Stability against breakup of charges (−1, −1, +2, +1) of masses (10, 10, 1.5, 1) in a plane

Four point charges move in a continuous plane, with H = Σ pᵢ²/2mᵢ + Σᵢ<ⱼ qᵢqⱼ/rᵢⱼ and ħ = 1. Particles 1 to 4 have charges −1, −1, +2, +1 and masses 10, 10, 1.5, 1. E is the bottom of the spectrum, at zero total momentum, with identical particles symmetric in space. Labels such as 13 name groups of particles. Is there a bound state, and by how much?

All bounds are rounded outwards (lower ones down, upper ones up). Percentages come from the printed numbers and, except the first trial function's, are rounded down.

By the HVZ theorem the continuum starts at the lowest breakup into two fragments. A trial energy proves binding only against lower bounds on those. A fragment with no attraction counts as 0, and a pair with attraction −g/r and ν = 1/mᵢ + 1/mⱼ has −2g²/ν. Triples are bounded below by a verified local energy (Barta) or by their pairs. Upper bounds come from Gaussians or from their own breakups. Rounded outwards:
13, 23: g = 2, ν = 23/30, energy [−10.43479, −10.43478]
14, 24: g = 1, ν = 1.1, energy [−1.81819, −1.81818]
123: [−17.34984, −17.26380], at least 65% below its pair 13
124: [−2.22694, −2.20994], at least 21% below its pair 14
134, 234: [−10.44992, −10.43478], not shown to be below its pair 13

The breakups, up to symmetry, are:
fragments | their charges | energy
123 + 4 | 0, +1 | [−17.34984, −17.26380]
13 + 24 | +1, 0 | [−12.25298, −12.25296]
134 + 2 | +2, −1 | [−10.44992, −10.43478]
124 + 3 | −1, +2 | [−2.22694, −2.20994]
12 + 34 | −2, +3 | 0
The lowest is 123 + 4.

A first trial function is exp(−Σ aᵢⱼrᵢⱼ²), with a₁₃ = a₂₃ = 7.2, a₁₄ = a₂₄ = 0.0087 and the rest zero. Its kinetic energy is Σaν ≈ (2 × 7.2 × 23/30 + 2 × 0.0087 × 1.1) ≈ 11.06. Each ⟨1/r⟩ is √(2π/Ω), where Ω is the pair's resistance in a network of conductances aᵢⱼ: Ω₁₂ = 0.2774, Ω₁₃ = Ω₂₃ = 0.1388, Ω₁₄ = Ω₂₄ = 57.54, Ω₃₄ = 57.54. The potential energy is 4.759 − 4 × 6.728 − 2 × 0.3304 + 2 × 0.3304 ≈ −22.15. The total, about −11.09, is 36% short of −17.34984.

Sums of such Gaussians, symmetrized and with every aᵢⱼ locally optimized as a random search adds terms, under a growing cap on their widths, give in ball arithmetic the upper bounds U. Margins are relative, and rounded down.
Gaussians | U | margin below −17.34984 | below −17.26380 (no proof) | seconds
1 | −14.043 | −19.1% | −18.7% | 0.07
3 | −16.678 | −3.88% | −3.40% | 0.2
8 | −17.223 | −0.732% | −0.237% | 0.7
20 | −17.26031 | −0.517% | −0.0203% | 1.7
60 | −17.26365 | −0.497% | −8.69×10⁻⁴% | 3.6
200 | −17.26418 | −0.494% | 0.00220% | 11

The best U is 3.8×10⁻⁴ below the fragments' own upper bound, but two upper bounds prove nothing. Binding stays unproved until 123 + 4 can be shown to lie above −17.26418. A separate splitting of H into triples gives E ≥ −18.292, so the binding energy is at most 1.03.

In the last trial state (⟨1/r⟩ is rounded so as to raise the energy, and ⟨r⟩ is uncertified):
pairs | qᵢqⱼ | ⟨1/r⟩ | ⟨r⟩ | ⟨r⟩ of the pair alone
12 | +1 | 6.3880 | 0.225 | –
13, 23 | −2 | 10.227 | 0.190 | 0.192
14, 24 | −1 | 0.12526 | 22.6 | 0.550
34 | +2 | 0.12174 | 22.6 | –